Effective mass along ∇x from the ground state's density, in a hexagonal lattice with space group P3̄m1

In the infinite continuum, H = −∇² + (∇²√ρ)/√ρ has ground state √ρ, where

ρ = 1 − 0.15 C₁ + 0.1 C₂
C₁ = cos x + cos y + cos(x − y)
C₂ = cos(x − z) + cos(y + z) + cos(x − y + z)

The coordinates are the phases of the reciprocal basis vectors, in which ∇² = ∂x² + ∂x∂y + ∂y² + 1.5∂z². For small k along ∇x the lowest band is φ|k|². Bound φ = m/m*, which is also a mean-field condensate's superfluid fraction at this density.

Bounds are rounded outwards (lower ones down, upper ones up). Percentages come from the printed numbers.

For periodic u, the state √ρ exp(iκ(x + u)) has energy κ²J, where J = ⟨ρ|∇(x + u)|²⟩ is a mean over the cell. The best u is exact to order κ², so φ = min J. Subdivision and a term-by-term estimate prove 0.25 ≤ ρ ≤ 1.53, so φ ≥ 0.25. By Cauchy–Schwarz, any conserved current also gives a lower bound. A uniform one gives φ ≥ 1/⟨1/ρ⟩ ≥ 0.93. At fixed x, ρ averages to 1 − 0.15 cos x, so the best u(x) gives the harmonic mean of that, φ ≤ 0.989.

Any u has a residual r = ∇·ρ∇(x + u), and correcting it would lower J by exactly ⟨r (−∇·ρ∇)⁻¹ r⟩. Replacing ρ there by its extremes puts the minimum between J − R/0.25 and J − R/1.53, where R = ⟨r (−∇²)⁻¹ r⟩. These 19 waves are needed, with −∇²f = tf:

wave | t | mean square
f₁ = sin x | 1 | 1/2
f₂ = sin y + sin(x − y) | 1 | 1
f₃ = sin(x − z) | 2.5 | 1/2
f₄ = sin(y + z) + sin(x − y + z) | 2.5 | 1
f₅ = sin z | 1.5 | 1/2
f₆ = sin(x + z) | 2.5 | 1/2
f₇ = sin(y − z) + sin(x − y − z) | 2.5 | 1
f₈ = sin(2x − y) + sin(x + y) | 3 | 1
f₉ = sin 2x | 4 | 1/2
f₁₀ = sin 2y + sin(2x − 2y) | 4 | 1
f₁₁ = sin(2x − y + z) + sin(x + y + z) | 4.5 | 1
f₁₂ = sin(2x − y − z) + sin(x + y − z) | 4.5 | 1
f₁₃ = cos(x − 2y) sin z | 4.5 | 1/4
f₁₄ = sin(2x − z) | 5.5 | 1/2
f₁₅ = sin(2y + z) + sin(2x − 2y + z) | 5.5 | 1
f₁₆ = sin(x + 2z) | 7 | 1/2
f₁₇ = sin(y − 2z) + sin(x − y − 2z) | 7 | 1
f₁₈ = sin(2x − 2z) | 10 | 1/2
f₁₉ = sin(2y + 2z) + sin(2x − 2y + 2z) | 10 | 1

∇x·∇C₁ = −f₁ − 0.5 f₂ and ∇x·∇C₂ = −f₃ − 0.5 f₄. So u = 0 has r = 0.15 f₁ + 0.075 f₂ − 0.1 f₃ − 0.05 f₄ and R = 0.15²×(1/2)/1 + 0.075²×1/1 + 0.1²×(1/2)/2.5 + 0.05²×1/2.5 ≈ 0.01988, giving 0.920 ≤ φ ≤ 0.988, which gains nothing from below. Next vary u in f₁, f₂, f₃ and f₄.

−∇·(C₁∇f₁) = (1/4) f₂ + (3/4) f₈ + f₉
−∇·(C₂∇f₁) = (1/4) f₇ + (3/4) f₁₁ + f₁₄
−∇·(C₁∇f₂) = (1/2) f₁ − (1/4) f₂ + (3/4) f₈ + f₁₀
−∇·(C₂∇f₂) = (1/2) f₆ − (1/4) f₇ + (3/4) f₁₂ − (3/2) f₁₃ + f₁₅
−∇·(C₁∇f₃) = −(3/4) f₅ + f₇ + (3/2) f₁₂ + (7/4) f₁₄
−∇·(C₂∇f₃) = (3/4) f₈ + (7/4) f₁₇ + (5/2) f₁₈
−∇·(C₁∇f₄) = (3/2) f₅ + 2 f₆ − f₇ + (3/2) f₁₁ + 3 f₁₃ + (7/4) f₁₅
−∇·(C₂∇f₄) = (3/4) f₈ + (7/2) f₁₆ − (7/4) f₁₇ + (5/2) f₁₉

With coefficients c₁, c₂, c₃ and c₄, J = 1 − 0.15 c₁ − 0.15 c₂ + 0.1 c₃ + 0.1 c₄ + 0.5 c₁² − 0.075 c₁c₂ + 1.0375 c₂² + 1.25 c₃² + 2.5 c₄². Near its minimum, u = 0.16 f₁ + 0.08 f₂ − 0.04 f₃ − 0.02 f₄ has J ≈ 0.97948 and
r = −0.004 f₁ − 0.002 f₂ − 0.01 f₆ − 0.005 f₇ + 0.0315 f₈ + 0.024 f₉ + 0.012 f₁₀ − 0.0165 f₁₁ − 0.015 f₁₂ + 0.003 f₁₃ − 0.0265 f₁₄ − 0.01325 f₁₅ + 0.007 f₁₆ + 0.0035 f₁₇ + 0.01 f₁₈ + 0.005 f₁₉.
Then R ≈ 0.000700 (its largest parts being 47% from f₈, 10% from f₉ and 9.1% from f₁₄), so 0.9766 ≤ φ ≤ 0.9791. The best u has the symmetry of ∇x·∇ρ, and all such waves up to a cutoff give:

symmetrized waves in u | J ≤ | φ ≥ | φ ≤ | width/(1 − φ) | time
7 with t ≤ 2.5 | 0.9795 | 0.9768 | 0.9791 | 11% | 0.9 ms
17 with t ≤ 5.5 | 0.97869 | 0.97846 | 0.97866 | 0.93% | 0.9 ms
40 with t ≤ 10 | 0.978622 | 0.978583 | 0.978616 | 0.15% | 3 ms
88 with t ≤ 18 | 0.9786092 | 0.9786058 | 0.9786087 | 0.014% | 2 ms
195 with t ≤ 31 | 0.97860790 | 0.97860775 | 0.97860788 | 0.00061% | 4 ms

So 1.02185974 ≤ m*/m ≤ 1.02185989. Second order in ρ − 1 gives 1 − 0.01988, which is provably too high, by about 7.1% of 1 − φ. Along ∇z, φ lies in [0.9904, 0.9905], so that direction is lighter.

Changing the modulation gives:

ρ | second order | certified φ
1 − 0.075 C₁ + 0.05 C₂ | 0.9950 | [0.9949, 0.9950]
1 + 0.075 C₁ − 0.05 C₂ | 0.9950 | [0.9950, 0.9951]
1 + 0.1 C₂ | 0.9970 | [0.9969, 0.9970]
1 − 0.15 C₁ | 0.9831 | [0.9820, 0.9821]